Casimir inequalities for a spin-(1, 1, ½, ½, ½) Heisenberg strip with five sites, three squares and one pendant spin per cell

Each cell n ∈ ℤ has spins aₙ, bₙ, cₙ, dₙ and fₙ of lengths 1, 1, ½, ½ and ½ (ħ = 1), and

H = Σₙ [aₙ·cₙ + bₙ·cₙ + aₙ·dₙ + bₙ·dₙ + dₙ·aₙ₊₁ + dₙ·bₙ₊₁ + cₙ·fₙ].

Bound the ground-state energy per cell, e, in exact rationals by adding angular momenta.

Bounds and percentage ranges are rounded outwards (lower ends down, upper ends up), but a fraction's decimal after ≈ is rounded to the nearest. The gap and percentages come from the printed bounds.

Averaged over n, let x = ⟨aₙ·cₙ + bₙ·cₙ⟩/2, y = ⟨aₙ·dₙ + bₙ·dₙ + dₙ·aₙ₊₁ + dₙ·bₙ₊₁⟩/4 and z = ⟨cₙ·fₙ⟩, so that e = 2x + 4y + z. A block here is two groups of spins, with one coupling inside each and one between them. The pairs in a group of total length A add up to [A(A + 1) − Σs(s + 1)]/2, and groups of lengths A ≥ B have a scalar product in [−B(A + 1), AB]. A block's lowest level, averaged over its images under the lattice's symmetries, is a linear inequality on the means, and a linear program combines these.

Single bonds give x ≥ −1, y ≥ −1 and z ≥ −3/4, so e ≥ −2 − 4 − 3/4 = −27/4 = −6.75.

Blocks of three spins:
- c₁·(a₁ + b₁) ≥ −½×(2 + 1), so x ≥ −3/4 (the last optimum had −1).
- c₁·(b₁ + f₁) ≥ −½×(3/2 + 1), so x + z ≥ −5/4 (was −7/4).
- d₁·(a₁ + b₁) ≥ −½×(2 + 1), so y ≥ −3/4 (was −1).
Then e = x + (x + z) + 4y ≥ −3/4 − 5/4 − 3 = −5. An optimal point is x = −3/4, y = −3/4, z = −1/2.

Blocks of four spins:
- c₁·(a₁ + b₁ + f₁) ≥ −½×(5/2 + 1), so 2x + z ≥ −7/4 (was −2).
- d₁·(a₁ + b₁ + a₂) ≥ −½×(3 + 1), so y ≥ −2/3 (was −3/4).
Then e = (2x + z) + 4y ≥ −7/4 − 8/3 = −53/12 ≈ −4.4167. An optimal point is x = −1/2, y = −2/3, z = −3/4.

Blocks of five spins:
- d₁·(a₁ + b₁ + a₂ + b₂) ≥ −½×(4 + 1), so y ≥ −5/8 (was −2/3).
Then e = (2x + z) + 4y ≥ −7/4 − 5/2 = −17/4 = −4.25. An optimal point is x = −1/2, y = −5/8, z = −3/4. Such blocks of six gain nothing in x, y and z alone.

All two-group blocks of up to six among seven consecutive spins (ordered a₁, b₁, c₁, d₁, f₁, a₂, …), with 18 unknowns, stay at −17/4.

From above, take products of blocks in which two groups at full length are coupled to their least total spin. The projection theorem gives the moments, and a bond between blocks has their product. Periods of 1 and 2 cells were searched.
- Single spins, repeated every cell: point a₁, b₁, f₁ up and c₁, d₁ down. Then x = −1/2, y = −1/2 and z = −1/4, so e ≤ −13/4 = −3.25.
- Pairs: nothing lower was found.
- Up to five spins, repeated every cell: couple a₁ + b₁ + f₁ (spin 5/2) with c₁ + d₁ (spin 1) to total spin 3/2, pointing up, so that, for example, ⟨a₁·c₁⟩ = −7/10, ⟨c₁·f₁⟩ = −7/20, ⟨aᶻ₁⟩ = 21/25, ⟨fᶻ₁⟩ = 21/50 and ⟨cᶻ₁⟩ = −3/10. Then x = −7/10, y = (−2×7/10 − 2×63/250)/4 = −119/250 and z = −7/20, so e ≤ −1827/500 = −3.654.

Numerically, locally translation-invariant density matrices on 9 spins certify e ≥ −4.208 (1 s for the best cluster tried), and a matrix-product state of bond dimension 32 certifies e ≤ −4.152 (0.9 s). The gap between the rational bounds −17/4 and −1827/500 is 0.596, about 14% of |e| ≈ 4.152. By the numerical bounds, the rational lower bound's own error is 7 to 17% of that gap.

The matrix-product state has x = −0.67856, y = −0.60598 and z = −0.37185 (uncertified). Its excess over −17/4, which includes its own error, is the sum of each inequality's slack times its multiplier:

inequality | slack | multiplier | product
2x + z ≥ −7/4 | 0.02103 | 1 | 0.0210
y ≥ −5/8 | 0.01902 | 4 | 0.0761

These products, from the rounded means, add up to 0.0971.

With coupling J on the z bonds, e = 2x + 4y + Jz. The inequalities above give:

J | optimal x, y, z | e ≥
0 to 1 | −3/4, −5/8, −1/4 | −4 − (1/4)J
1 to 4 | −1/2, −5/8, −3/4 | −7/2 − (3/4)J